3-state clock chain, with J₁, J₂ and J₃

An infinite chain has angles φ that are multiples of 120°. The energy is the sum over i of w = J₁·2cos(φᵢ − φᵢ₋₁) + J₂·2cos(φᵢ − φᵢ₋₂) + J₃·2cos(φᵢ − φᵢ₋₃). Bound the least energy per site, E₀, over all sequences, for (J₁, J₂, J₃) = (1, 3, 1), (−1, 1, 1) and (1, 2, 2).

Only the turns φᵢ − φᵢ₋₁ matter. Write each as a digit, in units of 120°. A sequence is a walk v → v′ on 9 states, the last two symbols, and w(x) is the cost of appending x. For any function u, u(v′) − u(v) telescopes, so E₀ ≥ min [w + u(v′) − u(v)] over all steps. Any cycle's mean cost is an upper bound, and the best u reaches the minimum mean cycle.

For (1, 3, 1), no step is cheaper than appending 1 to 00, so E₀ ≥ −1 − 3 − 1 = −5. Howard's policy iteration chooses one step p from each state, at first the cheapest. It keeps the best cycle, reroutes the states that miss it, and solves u(v) = w − (cycle mean) + u(v′) along p. The next round takes the steps of least w + u(v′). The table gives each round's p, after rerouting, and its u.

v | w(0) | w(1) | w(2) | p₁ | u₁
00 | 10 | −5 | −5 | 1 | −1
01 | −2 | −5 | 7 | 1 | 0
02 | −2 | 7 | −5 | 2 | 3
10 | 7 | −5 | −2 | 1 | −1
11 | −2 | −2 | 4 | 0 | 1
12 | 1 | 4 | −5 | 2 | 3
20 | 7 | −2 | −5 | 1 | 2
21 | 1 | −5 | 4 | 1 | 0
22 | −2 | 4 | −2 | 0 | 4

Round 1: repeating (101) gives E₀ ≤ −4. Take u = u₁. Then no excess Δ = w + u(v′) − u(v) + 4 is negative:

v | u | Δ(0) | Δ(1) | Δ(2)
00 | −1 | 14 | 0 | 3
01 | 0 | 1 | 0 | 14
02 | 3 | 1 | 8 | 0
10 | −1 | 11 | 0 | 6
11 | 1 | 0 | 2 | 10
12 | 3 | 4 | 5 | 0
20 | 2 | 8 | 0 | 0
21 | 0 | 4 | 0 | 11
22 | 4 | 0 | 4 | 2

Δ vanishes along 11 → 10 → 01 → 11, which repeats (011), so E₀ = −J₂ − J₃ = −4. The only other such cycle, (022), shares no state with it, so there is no residual entropy. Now vary J₂ alone. As E₀ is concave, certificates at the crossings and limits (not shown) prove the whole table.

a ground state | E₀ | range
(12) | 2J₂ − 2 | J₂ ≤ 0
(1122) | (J₂ − 4)/2 | 0 ≤ J₂ ≤ 2/3
(011) | −1 − J₂ | J₂ ≥ 2/3

For (−1, 1, 1), no step is cheaper than appending 0 to 01, so E₀ ≥ −2 − 1 − 1 = −4.

v | w(0) | w(1) | w(2) | p₁ | u₁ | p₂ | u₂
00 | 2 | −1 | −1 | 1 | 0 | 1 | 3/2
01 | −4 | −1 | 5 | 0 | −1 | 0 | 0
02 | −4 | 5 | −1 | 0 | −1 | 0 | 3/2
10 | −1 | −1 | 2 | 0 | 1 | 1 | 3/2
11 | −4 | 2 | 2 | 0 | −1 | 0 | 0
12 | −1 | 2 | −1 | 0 | 2 | 2 | 3
20 | −1 | 2 | −1 | 0 | 1 | 0 | 3
21 | −1 | −1 | 2 | 0 | 2 | 1 | 3/2
22 | −4 | 2 | 2 | 0 | −1 | 0 | 3/2

Gaps are relative to the full range of the energy per site, from the minimum to the maximum mean cycle, 9/2.
Round 1: repeating (100) gives E₀ ≤ −2. A worst step, 12 → 22, gives E₀ ≥ −1 − 1 − 2 = −4, a gap of 44%.
Round 2: repeating (01) gives E₀ ≤ −5/2. Take u = u₂. Then no excess Δ = w + u(v′) − u(v) + 5/2 is negative:

v | u | Δ(0) | Δ(1) | Δ(2)
00 | 3/2 | 9/2 | 0 | 3/2
01 | 0 | 0 | 3/2 | 21/2
02 | 3/2 | 0 | 15/2 | 3/2
10 | 3/2 | 3/2 | 0 | 9/2
11 | 0 | 0 | 9/2 | 15/2
12 | 3 | 3/2 | 3 | 0
20 | 3 | 0 | 3/2 | 0
21 | 3/2 | 3/2 | 0 | 6
22 | 3/2 | 0 | 9/2 | 9/2

Δ vanishes along 01 → 10 → 01, which repeats (01), so E₀ = (J₁ − 2J₂ − 2J₃)/2 = −5/2. The only other such cycle, (02), shares no state with it, so there is no residual entropy. Now vary J₃ alone.

a ground state | E₀ | range
(0) | 2J₃ | J₃ ≤ −1
(0102) | (J₃ − 3)/2 | −1 ≤ J₃ ≤ 0
(01) | (−3 − 2J₃)/2 | J₃ ≥ 0

For (1, 2, 2), no step is cheaper than appending 1 to 00, so E₀ ≥ −1 − 2 − 2 = −5.

v | w(0) | w(1) | w(2) | p₁ | u₁ | p₂ | u₂ | p₃ | u₃
00 | 10 | −5 | −5 | 1 | −1 | 1 | −1 | 1 | −1
01 | −2 | −5 | 7 | 1 | 0 | 1 | 0 | 1 | 0
02 | −2 | 7 | −5 | 2 | 6 | 2 | 4 | 2 | 4
10 | 4 | −5 | 1 | 1 | −1 | 1 | −1 | 1 | −1
11 | −2 | 1 | 1 | 0 | 1 | 0 | 1 | 0 | 1
12 | 4 | 1 | −5 | 1 | 5 | 1 | 5 | 2 | 4
20 | 4 | 1 | −5 | 1 | 5 | 1 | 5 | 2 | 3
21 | 4 | −5 | 1 | 1 | 0 | 1 | 0 | 1 | 0
22 | −2 | 1 | 1 | 0 | 7 | 1 | 5 | 1 | 5

Gaps are relative to the full range, 14.
Round 1: repeating (101) gives E₀ ≤ −4. The worst step, 22 → 21, gives E₀ ≥ 1 − 7 = −6, a gap of 14%.
Round 2: repeating (101) gives E₀ ≤ −4. The worst step, 20 → 02, gives E₀ ≥ −5 + 4 − 5 = −6, a gap of 14%.
Round 3: repeating (101) gives E₀ ≤ −4. Take u = u₃. Then no excess Δ = w + u(v′) − u(v) + 4 is negative:

v | u | Δ(0) | Δ(1) | Δ(2)
00 | −1 | 14 | 0 | 4
01 | 0 | 1 | 0 | 15
02 | 4 | 1 | 7 | 0
10 | −1 | 8 | 0 | 10
11 | 1 | 0 | 5 | 8
12 | 4 | 7 | 1 | 0
20 | 3 | 4 | 2 | 0
21 | 0 | 7 | 0 | 9
22 | 5 | 0 | 0 | 5

Δ vanishes along 11 → 10 → 01 → 11, which repeats (011), so E₀ = −J₂ − J₃ = −4. The only other such cycle, (022), shares no state with it, so there is no residual entropy. Now vary J₂ alone.

a ground state | E₀ | range
(12) | 2J₂ − 3 | J₂ ≤ 0
(1122) | (J₂ − 6)/2 | 0 ≤ J₂ ≤ 2/3
(011) | −2 − J₂ | J₂ ≥ 2/3